Ising model on the maple-leaf lattice: how to share the energy among clusters

The infinite maple-leaf lattice consists of the integer points (x, y) with x + 3y not divisible by 7, with metric R² = x² + xy + y². Each site has a spin σ = ±1, and H = Σ J σᵢσⱼ, counting each pair once, with couplings labelled by symmetry class.

class | R² | example | pairs per site
1 | 1 | (1,0) to (2,0) | 1
1′ | 1 | (1,0) to (0,1) | 1
1″ | 1 | (0,1) to (1,1) | 1/2
2 | 3 | (−1,0) to (0,1) | 1

Bound the ground-state energy per site, E₀, for (J₁, J₁′, J₁″, J₂) = (−8, 5, −9, 2), (3, 2, 3, 1) and (3, −3, 1, 2).

With spatial averages C = ⟨σᵢσⱼ⟩, the energy per site is E = J₁C₁ + J₁′C₁′ + (1/2)J₁″C₁″ + J₂C₂. If a cluster's energy ε averages to E over its symmetry images, then E₀ ≥ min ε. Equal shares divide each coefficient by the number of such terms in the cluster. Optimized shares, from a linear program, move weight between terms that are congruent under the lattice's symmetries. Consistent marginals also allow differences of congruent products that are not in H, which average to zero too. Every bound is checked exactly on all states. The clusters need not be nested, and a site's letter also stands for its value.

sites | cluster | terms in C₁, C₁′, C₁″, C₂ | states up to symmetry
4 | a (1,0), b (−1,1), c (0,1), d (1,1) | 1, 2, 1, 1 | 16
6 | a (0,−1), b (1,−1), c (1,0), d (−1,1), e (0,1), f (1,1) | 1, 4, 1, 4 | 64
9 | a (1,−2), b (0,−1), c (1,−1), d (−1,0), e (1,0), f (−2,1), g (−1,1), k (0,1), l (1,1) | 3, 6, 3, 6 | 176
12 | a (2,0), b (0,1), c (1,1), d (2,1), e (3,1), f (0,2), g (2,2), k (−1,3), l (0,3), m (1,3), o (2,3), p (0,4) | 6, 6, 6, 6 | 700

The 4-site cluster can be checked by hand. The table below lists its states up to symmetry and a flip of all spins, with their sums of the terms in C₁, C₁′, C₁″, C₂, and their energies.
For (−8, 5, −9, 2), equal shares for (C₁, C₁′, C₁″, C₂) are (−8, 5/2, −9/2, 2), which gives ε₁ ≥ −29/2. Adding −(9/4)bc + (9/4)ac, which averages to 0, gives ε₁′ ≥ −10.
For (3, 2, 3, 1), equal shares are (3, 1, 3/2, 1), which gives ε₂ ≥ −11/2. Adding −(3/4)bc + (3/4)ac, which averages to 0, gives ε₂′ ≥ −4.
For (3, −3, 1, 2), equal shares are (3, −3/2, 1/2, 2), which gives ε₃ ≥ −11/2. Adding −(1/4)bc + (1/4)ac, which averages to 0, gives ε₃′ ≥ −5.

abcd | sums of its terms | 2ε₁ | 2ε₁′ | 2ε₂ | 2ε₂′ | 2ε₃ | 2ε₃′
++++ | 1, 2, 1, 1 | −11 | −11 | 15 | 15 | 5 | 5
+++− | −1, 2, −1, 1 | 39 | 39 | −3 | −3 | −9 | −9
++−+ | 1, −2, −1, 1 | −13 | −13 | 1 | 1 | 15 | 15
++−− | −1, −2, 1, 1 | 1 | 1 | −5 | −5 | 5 | 5
+−++ | 1, 0, 1, −1 | −29 | −20 | 7 | 10 | 3 | 4
+−+− | −1, 0, −1, −1 | 21 | 30 | −11 | −8 | −11 | −10
+−−+ | 1, 0, −1, −1 | −11 | −20 | 1 | −2 | 1 | 0
+−−− | −1, 0, 1, −1 | 3 | −6 | −5 | −8 | −9 | −10

For (−8, 5, −9, 2), take σ = −1 only where 2x − y ≡ 1, 2, 4, 10, 12, 13 mod 14 (12-site cell). Its moments (C₁, C₁′, C₁″, C₂) are (1, −1/3, −1/3, −1/3), so E₀ ≤ −53/6. The table gives a lowest state of each cluster under equal shares, and its lower bounds. Gaps, in brackets, are relative to the ordering energy (a uniformly random configuration’s energy minus this one’s), 53/6. Consistent marginals gain nothing over optimized shares on these clusters. An entry “same” repeats the bound to its left.

sites | lowest state | equal | optimized
4 | +−++ | −29/2 (64%) | −10 (13%)
6 | +−+−++ | −16 (81%) | −53/6
9 | +++−−++−− | −71/6 (34%) | −53/6
12 | +++−−++−−+++ | −53/6 | same

So E₀ = −53/6. On 4 sites equal shares pick +−++, which, averaged over the cluster's symmetries, gives ⟨ac⟩ = 1 but ⟨bc⟩ = −1, although these are congruent.

For (3, 2, 3, 1), take σ = −1 only where 2x − y ≡ 2, 4, 6, 10, 11, 12 mod 14 (12-site cell). Its moments are (−1/3, −1/3, −1/3, −1/3), so E₀ ≤ −5/2. Gaps, in brackets, are relative to the ordering energy, 5/2. Consistent marginals gain nothing over optimized shares on these clusters.

sites | lowest state | equal | optimized
4 | +−+− | −11/2 (120%) | −4 (60%)
6 | +−+−+− | −6 (140%) | −7/2 (40%)
9 | +−++−−+−+ | −9/2 (80%) | −7/2 (40%)
12 | ++−+−−+−+−−+ | −7/2 (40%) | same

So −7/2 ≤ E₀ ≤ −5/2.

For (3, −3, 1, 2), take σ = −1 only where 2x − y ≡ 1, 2, 3 mod 7 (6-site cell). Its moments are (−1/3, 1/3, −1, −1/3), so E₀ ≤ −19/6. Gaps, in brackets, are relative to the ordering energy, 19/6. Consistent marginals gain nothing over optimized shares on these clusters.

sites | lowest state | equal | optimized
4 | +−+− | −11/2 (74%) | −5 (58%)
6 | ++−−−+ | −6 (89%) | −29/6 (53%)
9 | +−−++−++− | −31/6 (63%) | −29/6 (53%)
12 | ++−+−−++−+−− | −29/6 (53%) | same

So −29/6 ≤ E₀ ≤ −19/6.

The linear programs for the two largest clusters took 0.07 s on 9 sites and 0.2 s on 12 sites.